Proving Temple's hypothesis for ¹A₁, ³A₁ and ³B₂ in CH₂⁶⁺ (equilateral triangle, R = 1 bohr)

Two electrons move in the continuum around fixed nuclei: C, H(1) and H(2) form an equilateral triangle of side R, where R = 1. In atomic units Ĥ = h₁ + h₂ + 1/r₁₂, with h = −∇²/2 − 6/r_C − 1/r_H(1) − 1/r_H(2). Energies omit the nuclear repulsion, 1/1 + 2·6/1 = 13. The point group is C2v, with C at (0, 0, 0.22), H(1) at (0, 0.50, −0.65) and H(2) at (0, −0.50, −0.65). In each of the sectors ¹A₁ (totally symmetric), ³A₁ and ³B₂ (transforming like y), the levels are E₀ ≤ E₁ ≤ …, with each multiplet counted once. How much repulsion must a bound on E₁ keep for Temple's inequality to bound E₀?

Bounds are rounded outwards (lower ones and ρ down, upper ones up). Gaps and widths come from the printed numbers, and the gaps are rounded up.

For a normalized ψ of K symmetrized correlated Gaussians, λ = ⟨Ĥ⟩ is an upper bound and r = (Ĥ − λ)ψ is the residual. If λ < ρ ≤ E₁, then (Ĥ − E₀)(Ĥ − ρ) ≥ 0, which gives Temple's E₀ ≥ λ − ‖r‖²/(ρ − λ). Even with half its kinetic energy, h is certified to stay above −40. So with T the electrons' kinetic energy and any s > 0, Ĥ + c ≥ (T + s)/2 for c = 80 + s/2. Dividing the product by Ĥ + c discounts the residual's short wavelengths, and gives the weighted bound E₀ ≥ λ − μ(ρ + c)/(ρ − λ) for a certified μ ≥ 2⟨r|(T + s)⁻¹|r⟩. Both norms are rounded up far enough to cover the rounding of λ.

The states of h below −2.6 are counted by the eigenvalues above 1 of its Birman–Schwinger kernel. Expanding that in 1518 Sturmians, with a bound on the rest, shows that eigenvalue number 15 is at most 0.908, so there are only 14: 7×a₁ + 3×b₂ + 3×b₁ + a₂. Gaussian orbitals |i⟩ approximate those, and 7×a₁ + 4×b₂ + 3×b₁ + a₂ more, marked °, allow for correlation. Bounds on their residuals prove h ≥ Σ eᵢ|i⟩⟨i| − 2.6(1 − P), where P projects on all 29. These are the main ones used below, with their radius about the centre of charge, their mean inverse distance from each kind of centre (which shows where they sit) and their e:

orbital | √⟨r²⟩ | ⟨1/r_C⟩ | ⟨1/r_H(1)⟩ | e
1a₁ | 0.357 | 6.00 | 1.01 | −20.007
2a₁ | 0.814 | 1.52 | 1.54 | −7.343
1b₂ | 0.865 | 1.53 | 1.08 | −6.482
3a₁ | 1.1 | 1.57 | 0.69 | −5.852
2b₂ | 1.3 | 0.93 | 1.10 | −3.828
4a₁ | 1.4 | 0.97 | 1.02 | −3.792
5a₁ | 1.7 | 0.79 | 0.74 | −3.341
3b₂ | 1.9 | 0.75 | 0.59 | −3.085
7a₁ | 2.2 | 0.74 | 0.44 | −2.843
8a₁° | 1.5 | 1.18 | 1.01 | −1.680
4b₂° | 1.5 | 1.14 | 1.14 | −1.528
9a₁° | 1.4 | 1.17 | 1.28 | −1.018
5b₂° | 1.5 | 1.03 | 1.40 | −0.987
10a₁° | 1.6 | 1.29 | 0.82 | −0.799
6b₂° | 0.75 | 1.84 | 1.33 | 0.362
13a₁° | 0.57 | 4.62 | 1.11 | 8.334
14a₁° | 0.55 | 9.34 | 0.97 | 13.567

Without repulsion a configuration has its bare energy, the sum of its e. A state with an electron outside P is only known to lie above −20.007 − 2.6 = −22.607, a ceiling on every bound from these orbitals. Bazley's projection restores part of the repulsion: by Cauchy–Schwarz, 1/r₁₂ is at least the operator that is (Q r₁₂ Q)⁻¹ on a set Q of configurations and 0 elsewhere, so that replacement lowers every level. A bound is set either by an eigenvalue of the matrix inside Q or by something left outside. Q starts from the lowest two configurations. Each later step adds the lowest one outside if that holds the bound down, and otherwise the one that gains most at that step. The first few give a certificate: with their bare energies D on a diagonal and a rounded matrix M ≥ Q r₁₂ Q, completing squares in D + M⁻¹ − x leaves as many negative ones as there are eigenvalues below x. That is done with the exact M⁻¹ and shown rounded, without terms under 0.0005, and rounding M and x can leave it a little below the table's row for the same configurations. The conclusions use each table's last row, and not these short certificates. Each table also shows how far below λ the two bounds on E₀ fall with that ρ, rounded up.

¹A₁ has 14·15/2 (a₁⊗a₁) + 7·8/2 (b₂⊗b₂) + 6·7/2 (b₁⊗b₁) + 2·3/2 (a₂⊗a₂) = 157 configurations. With K = 128 (8.8 s), λ = −36.4207633, ‖r‖² = 5.81, s = 20, c = 90 and μ = 2.13×10⁻⁶.

added to Q | its bare energy | ρ set by | ρ | ρ − λ | Temple gap | weighted gap
nothing |  | 1a₁ 2a₁ | −27.350 | 9.0707633 | 0.641 | 0.0000148
(1a₁)² | −20.007 − 20.007 = −40.014 | 1a₁ 2a₁ | −27.350 | 9.0707633 | 0.641 | 0.0000148
1a₁ 2a₁ | −20.007 − 7.343 = −27.350 | Q's matrix | −26.199 | 10.2217633 | 0.569 | 0.0000133
1a₁ 4a₁ | −20.007 − 3.792 = −23.799 | Q's matrix | −26.160 | 10.2607633 | 0.567 | 0.0000133
1a₁ 8a₁° | −20.007 − 1.680 = −21.687 | Q's matrix | −26.122 | 10.2987633 | 0.565 | 0.0000133
1a₁ 13a₁° | −20.007 + 8.334 = −11.673 | Q's matrix | −26.090 | 10.3307633 | 0.563 | 0.0000132
1a₁ 5a₁ | −20.007 − 3.341 = −23.348 | Q's matrix | −26.064 | 10.3567633 | 0.561 | 0.0000132
all 157 |  | Q's matrix | −25.973 | 10.4477633 | 0.557 | 0.0000131

Dropping the repulsion already gives ρ > λ. For the first three, with x = −26.162:

rows of M | rows of M⁻¹, to four decimals | diagonal of D + M⁻¹ − x
0.366  −0.071  −0.025 | 2.7857  0.2449  0.0869 | −11.0663
−0.071  0.886  −0.221 | 0.2449  1.1957  0.1899 | 0.0077
−0.025  −0.221  1.424 | 0.0869  0.1899  0.7332 | 3.0962

The quadratic form is about −11.066(v₁ − 0.022v₂ − 0.008v₃)² + 3.097(v₃ + 0.062v₂)² + 0.0012v₂². Outside Q nothing is below 1a₁ 3a₁ at −25.859, so E₁ ≥ −26.162, against the table's −26.160.

³A₁ has 14·13/2 (a₁⊗a₁) + 7·6/2 (b₂⊗b₂) + 6·5/2 (b₁⊗b₁) + 2·1/2 (a₂⊗a₂) = 128 configurations. With K = 256 (34 s), λ = −26.118508, ‖r‖² = 5.07, s = 20, c = 90 and μ = 7.91×10⁻⁶.

added to Q | its bare energy | ρ set by | ρ | ρ − λ | Temple gap | weighted gap
nothing |  | 1a₁ 3a₁ | −25.859 | 0.259508 | 19.6 | 0.001956
1a₁ 2a₁ | −20.007 − 7.343 = −27.350 | 1a₁ 3a₁ | −25.859 | 0.259508 | 19.6 | 0.001956
1a₁ 3a₁ | −20.007 − 5.852 = −25.859 | Q's matrix | −24.794 | 1.324508 | 3.83 | 0.000390
1a₁ 7a₁ | −20.007 − 2.843 = −22.850 | Q's matrix | −24.760 | 1.358508 | 3.74 | 0.000380
1a₁ 10a₁° | −20.007 − 0.799 = −20.806 | Q's matrix | −24.724 | 1.394508 | 3.64 | 0.000371
1a₁ 14a₁° | −20.007 + 13.567 = −6.440 | Q's matrix | −24.714 | 1.404508 | 3.61 | 0.000368
1a₁ 9a₁° | −20.007 − 1.018 = −21.025 | Q's matrix | −24.703 | 1.415508 | 3.59 | 0.000365
all 128 |  | Q's matrix | −24.654 | 1.464508 | 3.47 | 0.000353

Dropping the repulsion already gives ρ > λ. For the first three, with x = −24.763:

rows of M | rows of M⁻¹, to four decimals | diagonal of D + M⁻¹ − x
0.922  −0.060  −0.009 | 1.0895  0.0732  0.0148 | −1.4975
−0.060  0.947  −0.266 | 0.0732  1.1024  0.1490 | 0.0064
−0.009  −0.266  1.973 | 0.0148  0.1490  0.5270 | 2.4400

The quadratic form is about 2.440(v₃ + 0.006v₁ + 0.061v₂)² − 1.498(v₁ − 0.048v₂)² + 0.0008v₂². Outside Q nothing is below 1a₁ 4a₁ at −23.799, so E₁ ≥ −24.763, against the table's −24.760.

³B₂ has 14·7 (a₁⊗b₂) + 6·2 (b₁⊗a₂) = 110 configurations. With K = 128 (9.3 s), λ = −25.17289, ‖r‖² = 5.34, s = 20, c = 90 and μ = 3.73×10⁻⁵.

added to Q | its bare energy | ρ set by | ρ | ρ − λ | Temple gap | weighted gap
nothing |  | 1a₁ 2b₂ | −23.835 | 1.33789 | 4.00 | 0.00185
1a₁ 1b₂ | −20.007 − 6.482 = −26.489 | 1a₁ 2b₂ | −23.835 | 1.33789 | 4.00 | 0.00185
1a₁ 2b₂ | −20.007 − 3.828 = −23.835 | 1a₁ 3b₂ | −23.092 | 2.08089 | 2.57 | 0.00120
1a₁ 3b₂ | −20.007 − 3.085 = −23.092 | Q's matrix | −23.067 | 2.10589 | 2.54 | 0.00119
1a₁ 4b₂° | −20.007 − 1.528 = −21.535 | Q's matrix | −23.024 | 2.14889 | 2.49 | 0.00117
1a₁ 6b₂° | −20.007 + 0.362 = −19.645 | Q's matrix | −23.011 | 2.16189 | 2.48 | 0.00116
1a₁ 5b₂° | −20.007 − 0.987 = −20.994 | Q's matrix | −23.005 | 2.16789 | 2.47 | 0.00116
all 110 |  | Q's matrix | −22.984 | 2.18889 | 2.44 | 0.00115

Dropping the repulsion already gives ρ > λ. For the first three, with x = −23.068:

rows of M | rows of M⁻¹, to four decimals | diagonal of D + M⁻¹ − x
0.872  −0.140  −0.226 | 1.2036  0.1183  0.1461 | −2.2174
−0.140  1.336  0.072 | 0.1183  0.7617  −0.0156 | −0.0053
−0.226  0.072  1.804 | 0.1461  −0.0156  0.5732 | 0.5492

The quadratic form is about −2.217(v₁ − 0.053v₂ − 0.066v₃)² + 0.559(v₃ − 0.014v₂)² + 0.0009v₂². Outside Q nothing is below the ceiling at −22.607, so E₁ ≥ −23.068, against the table's −23.067.

Below, E₀ is enclosed by λ and the smallest gap. Separate Ritz calculations bound E₁ from above. The width of E₀'s enclosure is given relative to the ionization energy (the ion's ground energy, from a separate trial function, less this level's upper bound: −20.006 + 36.420 = 16.414 for ¹A₁, −20.006 + 26.118 = 6.112 for ³A₁, −20.006 + 25.172 = 5.166 for ³B₂).

sector | leading configurations of E₀ → E₁ (uncertified) | E₀ | width | E₁ | E₁ − E₀
¹A₁ | (1a₁)² (99%) → 1a₁ 2a₁ (97%) | [−36.4207764, −36.4207633] | 0.000080% | [−25.973, −25.932] | [10.447, 10.489]
³A₁ | 1a₁ 2a₁ (98%) → 1a₁ 3a₁ (98%) | [−26.118861, −26.118508] | 0.0058% | [−24.654, −24.641] | [1.464, 1.478]
³B₂ | 1a₁ 1b₂ (98%) → 1a₁ 2b₂ (98%) | [−25.17404, −25.17289] | 0.022% | [−22.984, −22.943] | [2.188, 2.232]

The second Ritz value of ψ's Gaussians, −25.844 in ¹A₁ and −22.919 in ³B₂, is above E₁ and would be a false ρ. The lowest triplet is ³A₁, as the same methods give ³B₂ ≥ −25.17404, ³B₁ ≥ −24.932 and at least −22.607 in every other sector.